Temple and Schur bounds for Cr₅ as a fan of 3 triangles

All 5 sites are Cr³⁺ (s = 3/2). H = Σ J Sᵢ·Sⱼ over 7 bonds (model values, cm⁻¹):
J = 21 on 3–5
J = 16 on 1–5, 2–5, 4–5
J = 6 on 1–2, 2–3, 3–4
Bound E(S), the lowest energy of total spin S, and find the ground state's spin.

Bounds are rounded outwards (lower ones down, upper ones up), and the squared elements w and the terms of Schur's sum are rounded up. Errors and differences come from the printed numbers.

With S(…) summing spins, H is H₀ = 6 S₃·S₄ + 6 S(1,3,4)·S₂ + 16 S(1,2,3,4)·S₅ plus V = −6 S₂·S₄ + 5 S₃·S₅. If S(3,4), S(1,3,4) and S(1,2,3,4) have spins a, b and c, H₀ has Kambe's levels ε = 3 a(a+1) − 3 b(b+1) − 5 c(c+1) + 8 S(S+1) − 63.75. Piece by piece,
  −6 S₂·S₄ ≥ −6×(3/2)×(3/2) = −13.5
  5 S₃·S₅ ≥ −5×(3/2)×(3/2 + 1) = −18.75
So V ≥ −13.5 − 18.75 = −32.25.

By Weyl, a sector's nth level is at least its nth ε − 32.25; ρ is this bound for n = 2. Its first Kambe state has ⟨H⟩ = η ≥ E, where each bond of V adds J × projection factors × the dot product of the groups it joins. V's squared elements w to other states follow from 6j symbols, and only nonzero ones are listed. Temple gives E ≥ η − Σw/(ρ − η) if η < ρ. The Schur complement gives E ≥ L if L < ρ and Σ w/(ε − 32.25 − L) ≤ η − L.

S = 9/2, 20 multiplets: (a, b, c) = (3, 9/2, 6) at ε = −114, (3, 9/2, 5) at −54, (2, 7/2, 5) at −45, (3, 7/2, 5) at −27, …
  η = −114 − 6×(1/3)×(27/4) + 5×(1/4)×(−21/2) = −140.625, and ρ = −86.25.
  To (3, 9/2, 5) at −54: w = 5²×117/704 < 4.1549
  To (2, 7/2, 5) at −45: w = 5²×351/352 < 24.929
  To (3, 7/2, 5) at −27: w = 5²×117/352 < 8.3097
  Temple: E ≥ −140.625 − 37.3936/54.375 ≥ −141.313.
  Schur: L = −141.192 works, as 4.1549/54.942 + 24.929/63.942 + 8.3097/81.942 ≤ 0.07563 + 0.38987 + 0.10141 = 0.56691 ≤ 0.567.

S = 7/2, 30 multiplets: (a, b, c) = (3, 9/2, 5) at ε = −126, (2, 7/2, 5) at −117, (3, 7/2, 5) at −99, (3, 9/2, 4) at −76, …
  η = −126 − 6×(1/3)×(3/4) + 5×(17/60)×(−9) = −140.25, and ρ = −149.25.
  To (2, 7/2, 5) at −117: w = (−10×6 + 3×5)²×3/200 = 30.375
  To (3, 7/2, 5) at −99: w = (−10×6 − 3×5)²×1/200 = 28.125
  To (3, 9/2, 4) at −76: w = 5²×56/225 < 6.223
  To (2, 7/2, 4) at −67: w = 5²×539/600 < 22.46
  To (3, 7/2, 4) at −49: w = 5²×539/1800 < 7.487
  Temple fails, as η ≥ ρ.
  Schur: L = −152.281 works, as 30.375/3.031 + 28.125/21.031 + 6.223/44.031 + 22.46/53.031 + 7.487/71.031 ≤ 10.0215 + 1.3374 + 0.1414 + 0.4236 + 0.1055 = 12.0294 ≤ 12.031.

S = 5/2, 36 multiplets: (a, b, c) = (3, 9/2, 4) at ε = −132, (2, 7/2, 4) at −123, (1, 5/2, 4) at −114, (3, 7/2, 4) at −105, …
  η = −132 − 6×(1/3)×(−17/4) + 5×(41/120)×(−15/2) = −136.3125, and ρ = −155.25.
  To (2, 7/2, 4) at −123: w = (−8×6 + 3×5)²×77/3072 < 27.3
  To (3, 7/2, 4) at −105: w = (−8×6 − 3×5)²×77/9216 < 33.17
  To (3, 9/2, 3) at −92: w = 5²×55/256 < 5.372
  To (2, 7/2, 3) at −83: w = 5²×825/1024 < 20.15
  To (3, 7/2, 3) at −65: w = 5²×275/1024 < 6.714
  Temple fails, as η ≥ ρ.
  Schur: L = −156.768 works, as 27.3/1.518 + 33.17/19.518 + 5.372/32.518 + 20.15/41.518 + 6.714/59.518 ≤ 17.9842 + 1.6995 + 0.1653 + 0.4854 + 0.1129 = 20.4473 ≤ 20.4555.

S = 3/2, 34 multiplets: (a, b, c) = (3, 9/2, 3) at ε = −132, (2, 7/2, 3) at −123, (1, 5/2, 3) at −114, (0, 3/2, 3) at −105, …
  η = −132 − 6×(1/3)×(−33/4) + 5×(11/24)×(−6) = −129.25, and ρ = −155.25.
  To (2, 7/2, 3) at −123: w = (−2×6 + 5)²×15/64 < 11.485
  To (3, 7/2, 3) at −105: w = (−2×6 − 5)²×5/64 < 22.579
  To (2, 7/2, 2) at −93: w = 5²×45/64 < 17.579
  To (3, 7/2, 2) at −75: w = 5²×15/64 < 5.8594
  Temple fails, as η ≥ ρ.
  Schur: L = −155.718 works, as 11.485/0.468 + 22.579/18.468 + 17.579/30.468 + 5.8594/48.468 ≤ 24.5406 + 1.22261 + 0.57697 + 0.1209 = 26.46108 ≤ 26.468.

Diagonalization certifies −141.08826 ≤ E(9/2) ≤ −141.08825. Errors from that upper end, relative to η − E ≈ −140.625 + 141.08825 = 0.46325, with Schur and Ritz keeping the lowest Kambe states exactly:
  Weyl: ≥ −146.25 (1114%)
  Temple: ≥ −141.313 (49%)
  1 state: ≥ −141.192 (22%), ≤ −140.625 (100%)
  2 states: ≥ −141.189 (22%), ≤ −140.677 (89%)
  3 states: ≥ −141.103 (3.2%), ≤ −141.002 (19%)
  5 states: ≥ −141.08881 (0.12%), ≤ −141.0845 (0.81%)
  9 states: ≥ −141.08827 (<0.01%), ≤ −141.08818 (0.015%)
Second-order perturbation theory, −140.625 − 4.1549/60 − 24.929/69 − 8.3097/87 ≈ −141.151, is too low by 14% of η − E.

For other spins Weyl gives E(1/2) ≥ −149.25 from (2, 7/2, 2), E(11/2) ≥ −58.25 from (3, 9/2, 6), E(13/2) ≥ 45.75 from (3, 9/2, 6), and no less for the rest. Schur improves that to E(1/2) ≥ −140.619. That leaves S = 3/2, 5/2, 7/2 and 9/2 open. With every sector diagonalized, E(7/2) ≤ −145.3038 and any other spin has E ≥ −143.6076, so 7/2 is lowest, by at least 1.6962 cm⁻¹.